Is there a gap in a qubit chain with the move 001 ↔ 010 ↔ 100?

Each site of an infinite chain has the states |0⟩, |1⟩, and H = Σhᵢ, where hᵢ acts on 3 consecutive sites as P₁ + P₂, with orthogonal projectors on
P₁: 3|001⟩ − |010⟩ − |100⟩
P₂: |110⟩
Bound Δ, the infimum of the positive spectrum over all finite defects and domain walls between zero-energy states.

All bounds are rounded outwards (lower ones down, upper ones up). The percentage width comes from the printed bounds, as does the percentage after “at least”, which is rounded down.

The moves conserve the count N(1). Up to period 3, the repeating patterns on which no term acts are 0 and 1.

Upper bounds. H maps a finite defect in such patterns only to other shapes and positions of it, and any positive level among these is at least Δ (z is the Bloch phase per step, tried at ±1). A search of hundreds of defects for low levels gave these examples:
- …111 00 111… and …111 010 111… form a closed class, which travels in steps of 1. On it 11H = [[21−3z−3z⁻¹,1−3z⁻¹], [1−3z,12]]. At z = 1 the lowest level is 1.
- …000 1 000… only hops, in steps of 1. On it 11H = 11 − 2z − 2z⁻¹ − 3z² − 3z⁻². At z = 1 this is 1/11.

On 4 sites, h₁+h₂ splits the strings on which it acts into connected classes:
0001 0010 0100 1000: [[9,−3,−3,0], [−3,10,−2,−3], [−3,−2,2,1], [0,−3,1,1]]/11, eigenvalues 0 (×2), 9/11, 13/11
0011 0101 1001 1010 1100: [[9,−3,−3,0,0], [−3,1,1,0,0], [−3,1,10,−3,−3], [0,0,−3,1,1], [0,0,−3,1,12]]/11, characteristic polynomial x²(x − 1)(121x² − 242x + 101), eigenvalues 0 (×2), (11 − 2√5)/11, 1, (11 + 2√5)/11
0110 (and 2 more with this spectrum): 1

On 5 sites, h₁+h₂+h₃ has these classes:
00001 00010 00100 01000 10000: [[9,−3,−3,0,0], [−3,10,−2,−3,0], [−3,−2,11,−2,−3], [0,−3,−2,2,1], [0,0,−3,1,1]]/11, characteristic polynomial x²(11x − 14)(121x² − 209x + 80), eigenvalues 0 (×2), (19 − √41)/22, (19 + √41)/22, 14/11
the 10 strings connected to 00011: eigenvalues 0, 0.0434, 0.406, 0.655, 0.847, …
00111 01011 10011 10101 11001 11010 11100: [[9,−3,−3,0,0,0,0], [−3,1,1,0,0,0,0], [−3,1,10,−3,−3,0,0], [0,0,−3,1,1,0,0], [0,0,−3,1,21,−3,−3], [0,0,0,0,−3,12,1], [0,0,0,0,−3,1,12]]/11, characteristic polynomial x²(x − 1)²(121x³ − 484x² + 576x − 202), eigenvalues 0 (×2), 0.639, 1 (×2), 1.22, 2.14
01101 (and 5 more with this spectrum): 1

Lower bounds. Let εₘ be the least nonzero level of m consecutive terms with open ends. Terms more than 2 apart commute, so their products are ≥ 0, and ‖h‖ ≤ 1. Squaring the block and adding its translates, as Knabe did, then gives Δ ≥ (mεₘ − 2²)/(m − 2), which no length below makes positive. More flexibly, a semidefinite program makes Σᵢⱼhᵢhⱼ/(m − |i − j|) − γΣhᵢ/m + Y⊗1 − 1⊗Y ≥ 0 on the block, where Y acts on the excited states of m − 1 terms, within each class of strings that they connect. Over all translates Y cancels and only distant products are missing, so H² ≥ γH and Δ ≥ γ.
m | largest matrix | εₘ ≥ | in the class of | unknowns in Y | γ | seconds
3 | 10 | 0.0434 | 00011 | 12 | fails (≈ −0.42) | 0.02
4 | 20 | 0.0362 | 000111 | 72 | fails (≈ −0.14) | 0.03
5 | 35 | 0.0362 | 0001111 | 363 | 0.0909090 | 0.1
6 | 70 | 0.0362 | 00011111 | – | not run | 0.02
7 | 126 | 0.0362 | 000111111 | – | not run | 0.1
8 | 252 | 0.0362 | 0001111111 | – | not run | 0.09

What mattered at m = 5. Each version of that inequality is limited by a worst block state (uncertified), whose products at distance 0, 1, … add up to about the best γ, in units of its energy. With Y = 0 it has 49, 4, 46, 1, ≈0% of its energy on successive terms, whereas Y forces equal shares.
version | % of its energy in the leading parts of h | products by distance | γ
Y = 0 | P₁: 54, P₂: 46 | 1.000, −0.085, −1.483, 0.003, ≈0 | none
no products beyond distance 2 | P₁: 56, P₂: 44 | 1.0000, −0.1935, −0.7621 | 0.0444
full | P₁: 100 | 1.0000, −0.3636, −0.5455, ≈0, ≈0 | 0.0909090

So 0.0909090 ≤ Δ ≤ 1/11, a width of under 0.001% of the upper bound. The level ε₈ ≤ 0.0363, with 30, 25, 26, 19, ≈0, ≈0, ≈0, ≈0% of its energy on successive terms, lies at least 60% below Δ: the ends put it inside the bulk gap.